Raising a lower bound with cutting planes, one fixed square at a time: 4 electrons in 4 orbitals of thiirene with its C2–H5 bond stretched to 2.55 Å

Thiirene (C₂H₂S, SMILES C1=CS1, with its heavy atoms numbered from the left), with its C2–H5 bond stretched from 1.06 to 2.55 Å. Bond lengths in Å: C2–S 1.84. We keep 4 electrons in 4 localized RHF/cc-pVDZ orbitals, and freeze the other 26. Filled in the mean field: 1 = σ(S–C2–H5), 2 = σ(C2–H5). Empty: 3 = σ*(C2–H5), 4 = σ*(C2–S).

Let a_p and b_p remove an up and a down electron from orbital p, and E_pq = a_p†a_q + b_p†b_q. Then H = Σ h_pq E_pq + ½ Σ (pq|rs) (E_pq E_rs − δ_qr E_ps) is defined by these rounded integrals, with h_pq = h_qp and (pq|rs) = (qp|rs) = (rs|pq). Any others are set to zero. That can drop small repulsion integrals, apart from their mean field, which we add to h. With that and the rounding, this H is only a model of the active space. Energies are in millihartree.
h11 = −1650, h22 = −1601, h33 = −1235, h44 = −1175, h12 = −188, h13 = 60, h14 = −180, h23 = −229, h24 = −78, h34 = 6
(11|11) = 452, (11|22) = 339, (11|33) = 292, (11|44) = 444, (22|22) = 458, (22|33) = 395, (22|44) = 366, (33|33) = 431, (33|44) = 293, (44|44) = 492
(12|12) = 52, (13|13) = 50, (14|14) = 107, (23|23) = 133, (24|24) = 33, (34|34) = 25
(11|12) = 73, (11|13) = −49, (11|14) = 22, (11|23) = 52, (11|24) = 33, (11|34) = 9, (22|12) = 13, (22|13) = 13, (22|14) = 93, (22|23) = 94, (22|24) = 18, (22|34) = −27, (33|12) = −30, (33|13) = 51, (33|14) = 53, (33|23) = −5, (33|24) = 2, (33|34) = −26, (44|12) = 74, (44|13) = −62, (44|14) = 56, (44|23) = 101, (44|24) = 34, (44|34) = −5
(12|13) = −30, (12|14) = 6, (12|23) = 37, (12|24) = 28, (12|34) = 18, (13|14) = 13, (13|23) = −47, (13|24) = 5, (13|34) = −3, (14|23) = 50, (14|24) = 22, (14|34) = −31, (23|24) = 5, (23|34) = −15, (24|34) = 12

E₀ is the lowest energy of this finite-basis H for 4 electrons with total spin 0. ⟨H⟩ is linear in the moments γ_pq = ⟨E_pq⟩ and Γ(pq|rs) = ⟨E_pq E_rs⟩ − δ_qr γ_ps, the spin-free one- and two-electron reduced density matrices (RDMs). As H is real, we can take the state to be real, with γ_pq = γ_qp and Γ(pq|rs) = Γ(rs|pq) = Γ(qp|sr). Minimizing ⟨H⟩ over all values of the moments that meet a chosen set of necessary conditions is a semidefinite program, and gives a lower bound (the variational 2-RDM method, or bootstrap).

Our operators are the excitations E_pq, the triplet excitations M_pq = √6 b_p†a_q, the singlet pairs S_pq = b_q a_p + b_p a_q, the triplet pairs T_pq = √6 a_q a_p, the hole pairs S† and T†, and c_p = √2 a_p and c†. The square roots only clear fractions. Averaging a state over all directions of its spin leaves γ and Γ unchanged, so we always do so, for trial states too. Then γ and Γ determine the averages of our operators' products. Normal ordering gives
⟨E_pq†E_rs⟩ = δ_pr γ_qs + Γ(qp|rs)
⟨M_pq†M_rs⟩ = 3δ_pr γ_qs − Γ(qp|rs) − 2Γ(qs|rp)
⟨S_pq†S_rs⟩ = Γ(pr|qs) + Γ(ps|qr)
For holes, add 2δ_pq w_rs + 2δ_rs w_pq − δ_ps w_rq − δ_rq w_ps to each Γ(pq|rs), where w = δ − γ.

The N-representability conditions that we impose are:
- Sum rules, two for the number of electrons and one for the total spin: Σ γ_pp = 4, Σ_r Γ(pq|rr) = 3γ_pq and Σ_r Γ(pr|rq) = 0.
- Box bounds: 0 ≤ γ_pp ≤ 2, 0 ≤ Γ(pp|qq) ≤ 4, and any other γ is within ±1 and Γ within ±2.
- ⟨A†A⟩ ≥ 0 for each single operator A above.
- The square O†O has ⟨O†O⟩ ≥ 0 for every real combination O of the operators in a chosen basis, so that their moment matrix ⟨A†B⟩ is positive semidefinite. It has a block for each type of operator, and the constant 1 counts as type E. Complete blocks give the P (S, T), Q (S†, T†) and G (E, M) conditions.

This H is small enough to diagonalize, so we do that first. To make a trial state, we take the main kets of the exact lowest state, and optimize and round their amplitudes. This trial state, which we don't normalize, gives an upper bound. In its kets, pq creates the singlet pair a_p†b_q† + a_q†b_p†, and pp creates a_p†b_p†.
ψ = 200|11 22⟩ − 61|11 33⟩ − 29|12 33⟩ − 19|22 33⟩ − 18|22 44⟩ − 15|11 23⟩ − 8|14 23⟩ + 8|33 44⟩ + 5|12 44⟩ − 5|22 34⟩ + 4|14 22⟩ − 3|11 24⟩ − 3|11 44⟩ − 3|14 33⟩ − 2|13 24⟩ + 2|23 44⟩
Its energy is U ≈ −4417.128, and its correlation energy, counted from its first ket, is 77. The orbitals hold 1.92, 1.79, 0.26 and 0.03 electrons. By the gap we mean U minus the lower bound, and by a gain or loss a rise or fall of the lower bound. We also solve with complete blocks beforehand, and use that bound and E₀ to judge our progress and decide when to stop.

We start with these operators in the basis:
Complete blocks: S, T
The bound is then −4779.

Instead of enlarging the basis, we now add cutting planes: single conditions ⟨O†O⟩ ≥ 0, in which O has up to 3 terms with fixed coefficients. The most violated cut on a few operators is the lowest eigenvector of their moment matrix at the minimizer. We also try 1 − θ times that matrix plus θ times the trial state's, which favours an O that nearly annihilates ψ. The eigenvectors are scaled and rounded to integers.

If the square averages to −v at the minimizer and to s in ψ, then moving the minimizer a fraction v/(v + s) of the way to ψ satisfies the cut. So its gain has the ceiling gap × v/(v + s). At each step we search all the operators, in the basis or not, for small sets that give a violated cut, and shortlist up to ten by cheap estimates that use ψ. We make their cuts for θ = 0, 0.5, 0.8 and 0.95, and discard any that the minimizer satisfies. We try the rest by solving again, and keep the best. Those that we show or work through are picked afterwards: the winner, and a random sample that favours cuts from the same set. Choices are made before rounding, and ties or very near ties are broken arbitrarily. Gains, losses and computed bounds follow from the rounded gaps, so a very small gain or loss shows as zero. Moments, matrix entries, weights and other diagnostics are each rounded from unrounded values, so they can disagree in the last digits, or show as zero when small. Numbers are computed in floating point unless they are called proved. Proved bounds are rounded outwards, and the windows between them come from the printed numbers, as do percentages. By the minimizer we mean the optimal moments, taken near their analytic centre if they aren't unique.

The dual solution is a certificate: it writes ⟨H⟩ as the bound plus nonnegative terms, such as weighted squares. A term's slack is its value in ψ, so the slacks add up to the gap and show where the bound, or ψ, falls short. In a tight certificate, an operator's square can therefore have a large weight only if the operator nearly annihilates ψ. A certificate's split into squares isn't unique, so squares that we quote in different places can come from different splits.

Step 1. The gap is 362. We try 12 cuts, and show 8.
Terms with most slack, taking at most one from each block: the square of S22 − 0.81 S12 + 0.38 S13 + 0.32 S11 + … with weight 36 has 187.
The minimizer has Γ(12|12) = −1.64 (0.05 in ψ; coefficient 52 in ⟨H⟩, counting every term with this moment) and Γ(12|22) = 1.10 (0.02 in ψ; coefficient 26 in ⟨H⟩). For A = E12, B = E21 and C = E22,
⟨A†A⟩ = γ22 + Γ(12|21) = 0.02
⟨A†B⟩ = Γ(12|12) = −1.64, ⟨B†B⟩ = γ11 + Γ(12|21) = 0.19
⟨A†C⟩ = Γ(12|22) = 1.10, ⟨B†C⟩ = γ12 + Γ(12|22) = 1.20, ⟨C†C⟩ = γ22 + Γ(22|22) = 3.25
In ψ, these entries are 0.11; 0.05, 0.25; 0.02, 0.11, 3.52.
θ | O | ⟨O†O⟩ | in ψ | ceiling | gain
0 | 2A + 2B − C | −18 | 4.8 | 286 | 131
0.5 | 3A + 3B − C | −38 | 6.9 | 306 | 126
0.8 | 4A + 3B − C | −50 | 7.9 | 313 | 122
0.95 | 3A + B | −9.5 | 1.5 | 313 | 63
0.5 | M11 − M12 | −6.9 | 0.12 | 356 | 73
0 | M12 − M21 | −8.8 | 0.92 | 328 | 99
0.5 | S11† + S12† | −5.0 | 0.08 | 356 | 107
0.95 | 3 S11† + S22† | −19 | 1.6 | 334 | 104
We keep the square of 2 E12 + 2 E21 − E22.

Step 2. The gap is 231.2. We try 7 cuts, and show 6.
Slack in each block or other part of the certificate, leaving out any that rounds to zero: single operators 3, cuts 42, S 147, T 39.
Terms with most slack: the square of S13 − 0.63 S11 + 0.56 S14 + 0.46 S22 + … with weight 38 has 94; the square of E12 + E21 − 0.5 E22 with weight 35 has 43; the square of T34 + 0.68 T24 − 0.35 T13 − 0.3 T12 + … with weight 57 has 30.
The minimizer has Γ(11|12) = −0.41 (0.08 in ψ; coefficient 146 in ⟨H⟩) and Γ(12|32) = −0.36 (0.00 in ψ; coefficient 74 in ⟨H⟩). For A = M12, B = M11 and C = M23,
⟨A†A⟩ = 3γ22 − 2Γ(11|22) − Γ(12|21) = 0.37
⟨A†B⟩ = 3γ12 − 3Γ(11|12) = 2.00, ⟨B†B⟩ = 3γ11 − 3Γ(11|11) = 1.14
⟨A†C⟩ = −3Γ(12|32) = 1.07, ⟨B†C⟩ = −Γ(11|23) − 2Γ(12|31) = −0.10, ⟨C†C⟩ = 3γ33 − 2Γ(22|33) − Γ(23|32) = 0.67
In ψ, these entries are 0.10; 0.052, 0.127; 0.00, 0.00, 0.59.
θ | O | ⟨O†O⟩ | in ψ | ceiling | gain
0 | 3A − 2B − C | −22 | 1.4 | 217 | 21.8
0.5 | 2B − 2A + C | −14 | 1.1 | 214 | 24.8
0.95 | B − A | −2.5 | 0.12 | 221 | 4.7
0.95 | E11 + E21 − E22 | −1.8 | 0.57 | 176 | 6.7
0.8 | S11† + S12† | −2.2 | 0.08 | 223 | 17.3
0.5 | S11† − S23† | −1.3 | 0.15 | 207 | 16.8
We keep the square of 2 M11 − 2 M12 + M23. Since M12 puts an electron into the nearly full σ(S–C2–H5), it nearly annihilates ψ, and its square averages to only 0.10 there.

Step 3. The gap is 206.4. We try 12 cuts, and show 5.
The minimizer has Γ(12|23) = −0.75 (0.04 in ψ; coefficient 74 in ⟨H⟩) and Γ(22|23) = −0.49 (−0.13 in ψ; coefficient 188 in ⟨H⟩). For A = M13, B = M22 and C = M23,
⟨A†A⟩ = 3γ33 − 2Γ(11|33) − Γ(13|31) = 0.17
⟨A†B⟩ = −2Γ(12|23) − Γ(13|22) = 0.97, ⟨B†B⟩ = 3γ22 − 3Γ(22|22) = 0.61
⟨A†C⟩ = −2Γ(12|33) − Γ(13|32) = −1.15, ⟨B†C⟩ = 3γ23 − 3Γ(22|23) = 1.00, ⟨C†C⟩ = 3γ33 − 2Γ(22|33) − Γ(23|32) = 0.81
In ψ, these entries are 0.17; −0.05, 0.15; −0.29, 0.12, 0.59.
θ | O | ⟨O†O⟩ | in ψ | ceiling | gain
0 | A − B + C | −4.7 | 0.19 | 198 | 31.4
0.95 | 3A + 2C − B | −18 | 0.4 | 202 | 23.1
0.5 | 2 E14 + E21 + E23 | −2.0 | 0.74 | 151 | 17.4
0 | 2 M13 + 2 M21 + M11 | −9.3 | 2.3 | 165 | 29.5
0.8 | 2 S11† + S22† | −5.3 | 1.0 | 174 | 11.4
We keep the square of M13 − M22 + M23. The operator M23 + 2 M13 puts an electron into the combination of orbitals φ2 + 2φ1 (where φ_p is orbital p), which already holds 1.97 electrons. So its square averages to only 0.11 in ψ, against 0.59 for M23 alone.

Step 4. The gap is 175.0. We try 18 cuts, and show 7.
The minimizer has Γ(14|23) = −0.88 (−0.12 in ψ; coefficient 100 in ⟨H⟩) and Γ(14|32) = −0.26 (0.04 in ψ; coefficient 100 in ⟨H⟩). For A = E14, B = E23 and C = E32,
⟨A†A⟩ = γ44 + Γ(14|41) = 0.234
⟨A†B⟩ = Γ(14|32) = −0.26, ⟨B†B⟩ = γ33 + Γ(23|32) = 0.35
⟨A†C⟩ = Γ(14|23) = −0.88, ⟨B†C⟩ = Γ(23|23) = −0.55, ⟨C†C⟩ = γ22 + Γ(23|32) = 1.47
In ψ, these entries are 0.029; 0.035, 0.225; −0.119, −0.526, 1.75.
θ | O | ⟨O†O⟩ | in ψ | ceiling | gain
0 | 2A + B + C | −2.9 | 0.70 | 141 | 32.1
0.5 | 2A + 2B + C | −4.0 | 0.47 | 157 | 30.5
0.95 | 4A + 2B + C | −6.8 | 0.62 | 160 | 30.9
0.8 | 2 M12 − M21 | −5.8 | 1.5 | 139 | 7.8
0.95 | 14 M24 − 3 M12 − M31 | −63 | 5.7 | 160 | 8.7
0 | 2 M14 − 2 M21 + M34 | −10 | 2.4 | 141 | 12.7
0.8 | 2 S11† + S24† | −2.5 | 0.44 | 149 | 12.3
We keep the square of 2 E14 + E23 + E32. Since E14 takes an electron from the nearly empty σ*(C2–S), it nearly annihilates ψ, and its square averages to only 0.029 there.

Step 5. The gap is 142.9. We try 12 cuts, and show 6.
The minimizer has Γ(11|13) = 0.42 (−0.02 in ψ; coefficient −98 in ⟨H⟩) and Γ(11|11) = 1.39 (1.88 in ψ). For A = S11† and B = S13†,
⟨A†A⟩ = 4 − 4γ11 + 2Γ(11|11) = 0
⟨A†B⟩ = −2γ13 + 2Γ(11|13) = 0.63, ⟨B†B⟩ = 2 − γ11 − γ33 + Γ(11|33) + Γ(13|31) = 0.19
In ψ, these entries are 0.069; 0.0009, 0.0174.
θ | O | ⟨O†O⟩ | in ψ | ceiling | gain
0 | A − B | −1.1 | 0.08 | 133 | 14.1
0.95 | 2B − A | −1.8 | 0.14 | 133 | 8.1
0.8 | 2 M12 − M21 | −6.7 | 1.5 | 117 | 14.3
0.5 | M21 − M24 | −1.7 | 0.46 | 112 | 11.7
0.8 | 2 S11† + S22† | −4.8 | 1.0 | 118 | 18.5
0.5 | S11† − S23† | −1.1 | 0.15 | 126 | 11.5
We keep the square of 2 S11† + S22†.

Step 6. The gap is 124.4. We try 11 cuts, and show 3.
Slack by part: single operators 1, cuts 25, S 90, T 8.
The minimizer has Γ(11|13) = 0.54 (−0.02 in ψ; coefficient −98 in ⟨H⟩) and Γ(11|11) = 1.40 (1.88 in ψ). For A = S11† and B = S13†,
⟨A†A⟩ = 4 − 4γ11 + 2Γ(11|11) = 0
⟨A†B⟩ = −2γ13 + 2Γ(11|13) = 0.93, ⟨B†B⟩ = 2 − γ11 − γ33 + Γ(11|33) + Γ(13|31) = 0.27
In ψ, these entries are 0.069; 0.001, 0.017.
θ | O | ⟨O†O⟩ | in ψ | ceiling | gain
0 | A − B | −1.6 | 0.08 | 118 | 19.7
0.95 | 2 M11 − 2 M12 + M13 | −7.8 | 0.68 | 114 | 10.0
0 | M11 + M13 | −1.5 | 0.30 | 104 | 7.3
We keep the square of S11† − S13†.

Step 7. The gap is 104.7. We try 15 cuts, and show 4.
Terms with most slack: the square of S14 − 0.88 S44 − 0.8 S24 + 0.72 S23 + … with weight 26 has 29; the square of E14 + 0.5 E23 + 0.5 E32 with weight 79 has 14.
The minimizer has Γ(12|12) = −0.21 (0.05 in ψ; coefficient 52 in ⟨H⟩) and Γ(11|11) = 1.52 (1.88 in ψ). For A = S22†, B = S11† and C = S33†,
⟨A†A⟩ = 4 − 4γ22 + 2Γ(22|22) = 0.145
⟨A†B⟩ = 2Γ(12|12) = −0.42, ⟨B†B⟩ = 4 − 4γ11 + 2Γ(11|11) = 0.39
⟨A†C⟩ = 2Γ(23|23) = −1.08, ⟨B†C⟩ = 2Γ(13|13) = −0.42, ⟨C†C⟩ = 4 − 4γ33 + 2Γ(33|33) = 3.27
In ψ, these entries are 0.3245; 0.1032, 0.069; −1.053, −0.325, 3.44.
θ | O | ⟨O†O⟩ | in ψ | ceiling | gain
0 | 3A + 2B + C | −7.1 | 0.26 | 101 | 10.9
0.95 | 3A + B + C | −4.9 | 0.08 | 103 | 5.5
0.95 | 2 M24 − M12 − M22 | −3.4 | 0.22 | 98 | 7.0
0.8 | 2 M24 − M21 | −3.2 | 0.46 | 92 | 9.2
We keep the square of 3 S22† + 2 S11† + S33†. To see why S22† and S33† go together, note that S22†|11 33⟩ = S33†|11 22⟩. These kets have amplitudes −61 and 200 in ψ, so they cancel in S22† + 0.3 S33†. Its square averages to 0.0026 in ψ, against 0.32 for S22† alone.

Step 8. The gap is 93.8. We try 13 cuts, and show 7.
The minimizer has Γ(14|22) = −0.28 (0.07 in ψ; coefficient 186 in ⟨H⟩) and Γ(12|13) = 0.24 (−0.01 in ψ; coefficient −60 in ⟨H⟩). For A = M21, B = M24 and C = M13,
⟨A†A⟩ = 3γ11 − 2Γ(11|22) − Γ(12|21) = 0.42
⟨A†B⟩ = 3γ14 − Γ(12|24) − 2Γ(14|22) = 0.80, ⟨B†B⟩ = 3γ44 − 2Γ(22|44) − Γ(24|42) = 0.138
⟨A†C⟩ = −3Γ(12|13) = −0.73, ⟨B†C⟩ = −2Γ(12|43) − Γ(13|42) = −0.17, ⟨C†C⟩ = 3γ33 − 2Γ(11|33) − Γ(13|31) = 0.32
In ψ, these entries are 0.512; 0.036, 0.0223; 0.04, 0.026, 0.175.
θ | O | ⟨O†O⟩ | in ψ | ceiling | gain
0 | 2A − 2B + C | −6.1 | 2.1 | 70 | 11.0
0.8 | 3B − A | −3.1 | 0.50 | 81 | 4.2
0.95 | 6B − C − A | −3.3 | 0.83 | 75 | 0.4
0 | 2 M24 − M12 − M21 | −4.4 | 0.28 | 88 | 8.7
0.5 | S11† − S23† | −0.72 | 0.15 | 78 | 4.1
0.95 | 7 S23† − 3 S11† − S33† | −26 | 1.0 | 90 | 11.1
0.95 | 6 S22† + 5 S13† + 2 S33† | −33 | 0.6 | 92 | 3.3
We keep the square of 7 S23† − 3 S11† − S33†. Note that S23†|11 23⟩ = −S33†|11 22⟩. These kets have amplitudes −15 and 200 in ψ, so they cancel in S23† − 0.075 S33†. Its square averages to 0.010 in ψ, against 0.030 for S23† alone.

Step 9. The gap is 82.7. We try 18 cuts, and show 7.
The minimizer has Γ(14|22) = −0.42 (0.07 in ψ; coefficient 186 in ⟨H⟩) and Γ(12|42) = −0.21 (0.00 in ψ; coefficient 56 in ⟨H⟩). For A = M12, B = M21 and C = M24,
⟨A†A⟩ = 3γ22 − 2Γ(11|22) − Γ(12|21) = 0.25
⟨A†B⟩ = −3Γ(12|12) = −0.31, ⟨B†B⟩ = 3γ11 − 2Γ(11|22) − Γ(12|21) = 0
⟨A†C⟩ = −3Γ(12|42) = 0.63, ⟨B†C⟩ = 3γ14 − Γ(12|24) − 2Γ(14|22) = 0.87, ⟨C†C⟩ = 3γ44 − 2Γ(22|44) − Γ(24|42) = 0.04
In ψ, these entries are 0.10; −0.155, 0.51; −0.01, 0.036, 0.02.
θ | O | ⟨O†O⟩ | in ψ | ceiling | gain
0 | A + B − C | −3.3 | 0.27 | 76 | 5.7
0.8 | 2C − A − B | −6.2 | 0.28 | 79 | 13.3
0.95 | 3C − 2A − B | −13 | 0.4 | 80 | 9.8
0 | M12 − M24 | −1.0 | 0.14 | 73 | 3.7
0.8 | 2 S11† − 2 S14† − S22† | −5.0 | 0.38 | 77 | 5.4
0.8 | 2 S12† + S24† | −0.72 | 0.47 | 50 | 1.7
0.8 | 2 S13† + S14† + S22† | −1.8 | 0.40 | 68 | 2.6
We keep the square of 2 M24 − M12 − M21.

Step 10. The gap is 69.4. We try 22 cuts, and show 5.
Terms with most slack: the square of S44 + 0.6 S24 + 0.33 S12 − 0.32 S13 + … with weight 58 has 19; the square of E14 + 0.5 E23 + 0.5 E32 with weight 82 has 14.
The minimizer has Γ(12|32) = −0.39 (0.00 in ψ; coefficient 74 in ⟨H⟩). For A = M12, B = M23 and C = M32,
⟨A†A⟩ = 3γ22 − 2Γ(11|22) − Γ(12|21) = 0.50
⟨A†B⟩ = −3Γ(12|32) = 1.16, ⟨B†B⟩ = 3γ33 − 2Γ(22|33) − Γ(23|32) = 0.80
⟨A†C⟩ = −Γ(12|23) − 2Γ(13|22) = −0.06, ⟨B†C⟩ = −3Γ(23|23) = 1.03, ⟨C†C⟩ = 3γ22 − 2Γ(22|33) − Γ(23|32) = 4.89
In ψ, these entries are 0.10; 0.00, 0.59; 0.00, 1.58, 5.16.
θ | O | ⟨O†O⟩ | in ψ | ceiling | gain
0 | 4A − 4B + C | −20 | 3.6 | 59 | 2.3
0.5 | 3A − 3B + C | −11 | 1.9 | 59 | 2.3
0.8 | 3 E12 + 3 E23 + E32 | −4.8 | 1.8 | 50 | 3.0
0.5 | 3 M13 − 3 M22 + M32 | −8.3 | 2.3 | 54 | 8.3
0.8 | 3 S12† + 3 S13† + 2 S22† | −10 | 0.4 | 67 | 2.9
We keep the square of 3 M13 − 3 M22 + M32. Note that M13|12 33⟩ = M32|11 22⟩. These kets have amplitudes −29 and 200 in ψ, so they cancel in M13 + 0.14 M32. Its square averages to 0.067 in ψ, against 0.17 for M13 alone.

Step 11. The gap is 61.1. We try 15 cuts, and show 5.
The minimizer has Γ(11|14) = 0.20 (0.05 in ψ; coefficient 44 in ⟨H⟩) and γ11 = 1.81 (1.92 in ψ). For A = M11, B = M14 and C = M12,
⟨A†A⟩ = 3γ11 − 3Γ(11|11) = 0.09
⟨A†B⟩ = 3γ14 − 3Γ(11|14) = −0.57, ⟨B†B⟩ = 3γ44 − 2Γ(11|44) − Γ(14|41) = 0.27
⟨A†C⟩ = 3γ12 − 3Γ(11|12) = 0.34, ⟨B†C⟩ = 3γ24 − 2Γ(11|24) − Γ(12|41) = 0.14, ⟨C†C⟩ = 3γ22 − 2Γ(11|22) − Γ(12|21) = 0.41
In ψ, these entries are 0.127; −0.016, 0.057; 0.05, 0.00, 0.10.
θ | O | ⟨O†O⟩ | in ψ | ceiling | gain
0 | 2A + 2B − C | −4.6 | 0.51 | 55 | 4.2
0.95 | A − C + B | −1.3 | 0.15 | 55 | 3.7
0 | M11 + M14 − M22 | −1.4 | 0.52 | 45 | 2.1
0.95 | M12 − M14 + M22 | −1.1 | 0.19 | 52 | 3.1
0 | S11† + S12† + S24† | −1.0 | 0.24 | 49 | 3.5
We keep the square of 2 M11 + 2 M14 − M12.

Steps 12 to 14, showing only what we keep:
step | gap | θ | O | ⟨O†O⟩ | in ψ | ceiling | gain
12 | 56.9 | 0 | 3 S13† + 3 S22† + S33† | −7.2 | 0.19 | 55 | 1.2
13 | 55.7 | 0 | 4 S11† + 3 S12† + S44† | −6.8 | 1.5 | 46 | 4.0
14 | 51.7 | 0.5 | 5 E14 + 2 E23 + E41 | −1.9 | 2.0 | 25.2 | 1.2

With 14 cuts, the bound is −4467.6 and the gap is 50.5. We stop here to keep the program small. These are the cuts' weights in the final certificate, and what each is now worth:
step | gain when added | weight now | loss if removed now
1 | 131 | 0 | 0.0
2 | 24.8 | 0.49 | 0.1
3 | 31.4 | 11 | 22.6
4 | 32.1 | 21 | 50.0
5 | 18.5 | 0.071 | 0.0
6 | 19.7 | 7.6 | 5.0
7 | 10.9 | 2.6 | 10.1
8 | 11.1 | 0.65 | 8.9
9 | 13.3 | 3.8 | 13.9
10 | 8.3 | 1.0 | 3.5
11 | 4.2 | 3.2 | 9.4
12 | 1.2 | 1.2 | 5.3
13 | 4.0 | 1.1 | 3.7
14 | 1.2 | 1.0 | 1.2
Putting the cuts' terms into the basis instead (23 more operators), so that the solver can choose the coefficients, leaves a gap of 10.94.

Completing every block, which gives all of P, Q and G, would leave a gap of 1.533. Adding the T1 and T2 conditions as well, ⟨O†O + OO†⟩ ≥ 0 for every cubic O, would leave 0.324.

The sum-of-squares certificate for the conditions that we chose, rounded to rational numbers and verified in exact arithmetic, proves E₀ ≥ −4467.7.

With the trial state, we have proved −4467.7 ≤ E₀ ≤ −4417.1, a window of 50.6, or 66% of ψ's correlation energy. Our earlier diagonalization gave E₀ ≈ −4417.5, so the lower bound is off by 50.2 and the upper by 0.4.